Magnetization steps of spins 3/2 on a square cupola

All 12 sites have spin s = 3/2. H = Σ J Sᵢ·Sⱼ over 20 bonds:
J = 1 on the path 1–2–…–8, 1–8, 1–9, 2–9, 3–10, 4–10, 5–11, 6–11, 7–12, 8–12, 9–10, 9–12, 10–11, 11–12
Bound the lowest energy E(S) of each total spin. With M the total Sᶻ, which M are provably the ground state's in H − hM?

Bounds on E(S) are rounded outwards (lower ones down, upper ones up), and the largest ε is rounded up. Gaps, steps and percentages come from the printed numbers.

The polarized state has E(18) = 20×2.25 = 45. A magnon Σ uᵢS⁻ᵢ lowers this by ε if εuᵢ = Σⱼ J sⱼ(uᵢ − uⱼ). Here Σⱼ J sⱼ is 4.5 on {1…8} and 6 on {9,10,11,12}, which leads to ε(ε − 3/2)²(ε − 9/2)²(ε − 6)²(ε − 15/2)³(ε² − (27/2)ε + 36) = 0. The largest ε is the top root of ε² − (27/2)ε + 36, just under 9.8424. With each spin split into 2s spins 1/2, magnons are bosons whose hard cores and SᶻSᶻ repulsion (J > 0) only raise the energy, so E(18 − k) ≥ 45 − 9.8424k, and ε is the saturation field.

For S = 16, split H − 8.5M into solvable pieces, whose minima add up to a lower bound. S(A) sums the spins on the sites A, and a ⊗ b → c gives the sizes of two spins and of their sum. M′ is a piece's own M:
  S₁·S₈ − 3M′ is least at 3/2 ⊗ 3/2 → 2: −0.75 − 3×2 = −6.75; likewise S₂·S₃, S₄·S₅ and S₆·S₇
  0.5 S(1,2,9)² − 4.5M′ is least at spin 7/2: 0.5×15.75 − 4.5×(7/2) = −7.875; likewise S(3,4,10)², S(5,6,11)² and S(7,8,12)²
  S(9,11)·S(10,12) − 4M′ is least at 3 ⊗ 3 → 3: −6 − 4×3 = −18
The pieces' fields total 4.5 + 3 = 7.5 on 1…8; 4.5 + 4 = 8.5 on 9, 10, 11, 12. The field missing on single spins costs at most 8×1×(3/2) = 12. Subtract the squares' s(s+1) terms, 22.5. The sum is −4×6.75 − 4×7.875 − 18 − 12 − 22.5 = −111, so at M = S, E(S) ≥ −111 + 8.5S.

A moment bound minimizes ⟨H⟩ requiring only ⟨O†O⟩ ≥ 0 for spin polynomials O of a given degree (at degree 3, scalars and vectors on connected sites), and that S² acts as S(S+1) in the moments used. From degree 2 it also uses two facts about a sector's lowest state: ⟨[H, Sᵢ·Sⱼ×Sₖ]⟩ = 0, and ⟨[O, [H, O]]⟩ ≥ 0 for O = Σ c Sᵢ·Sⱼ. At S = 16 the sizes are 12 (<0.1 s), 321 (0.5 s) and 1626 (4 s) moments. Certified bounds on E(S), with the pieces retuned for each S:
S | multiplets | magnons ≥ | pieces ≥ | degree 1 ≥ | degree 2 ≥ | degree 3 ≥ | trial ≤
17 | 11 | 35.157 | 34.500 | 16.353 | 35.032 | 35.157 | 35.158
16 | 66 | 25.315 | 25.000 | 8.699 | 25.960 | 26.189 | 26.199
15 | 286 | 15.472 | 16.500 | 1.499 | 17.745 | 18.069 | 18.096
14 | 989 | 5.630 | 9.000 | −5.251 | 10.316 | 10.743 | 10.809
13 | 2871 | −4.212 | 2.500 | −11.551 | 3.555 | 4.073 | 4.271
12 | 7216 | −14.055 | −4.000 | −17.401 | −2.663 | −2.097 | −1.640
11 | 16,016 | −23.897 | −10.500 | −22.801 | −8.395 | −7.798 | −7.163
10 | 31,812 | −33.740 | −17.000 | −27.751 | −13.658 | −13.045 | −12.319
9 | 57,068 | −43.582 | −21.500 | −32.251 | −18.453 | −17.839 | −17.048
8 | 93,016 | −53.424 | −26.000 | −36.301 | −22.779 | −22.175 | −21.307
7 | 138,216 | −63.267 | −30.500 | −39.901 | −26.633 | −26.047 | −25.143
6 | 187,396 | −73.109 | −35.000 | −43.051 | −30.016 | −29.447 | −28.533
5 | 231,308 | −82.952 | −38.500 | −45.751 | −32.924 | −32.365 | −31.465
4 | 258,192 | −92.794 | −41.000 | −48.001 | −35.355 | −34.790 | −33.959
3 | 256,816 | −102.636 | −43.500 | −49.801 | −37.299 | −36.709 | −35.995
2 | 220,286 | −112.479 | −46.000 | −51.151 | −38.751 | −38.120 | −37.563
1 | 149,226 | −122.321 | −47.000 | −52.051 | −39.708 | −39.032 | −38.638
0 | 52,844 | −132.164 | −48.000 | −52.501 | −40.175 | −39.450 | −39.189

Relative to the spectrum's width, about 45 + 39.189 = 84.189, the worst gaps to the trial energies are 110% for magnons (at S = 0), 10% for pieces (at S = 0), 22% for degree 1 (at S = 17), 1.8% for degree 2 (at S = 7) and 1.1% for degree 3 (at S = 6).

M = S is lowest wherever its trial energy − hS is below the lower bound − hS′ of every other spin S′. That proves these steps below saturation:
  M = 0 between h = 0 and −39.032 + 39.189 = 0.157
  M = 13 between h = 4.271 + 2.097 = 6.368 and 10.743 − 4.271 = 6.472
  M = 14 between h = 10.809 − 4.073 = 6.736 and 18.069 − 10.809 = 7.26
  M = 15 between h = 18.096 − 10.743 = 7.353 and 26.189 − 18.096 = 8.093
  M = 16 between h = 26.199 − 18.069 = 8.13 and 35.157 − 26.199 = 8.958
  M = 17 between h = 35.158 − 26.189 = 8.969 and 45 − 35.158 = 9.842
The widest of these, at 17/18 of the full M, spans 8.9% of the saturation field. The table leaves M = 1, 2, 3, 4, 5, 6, 7, 8, 9, 10, 11 and 12 undecided.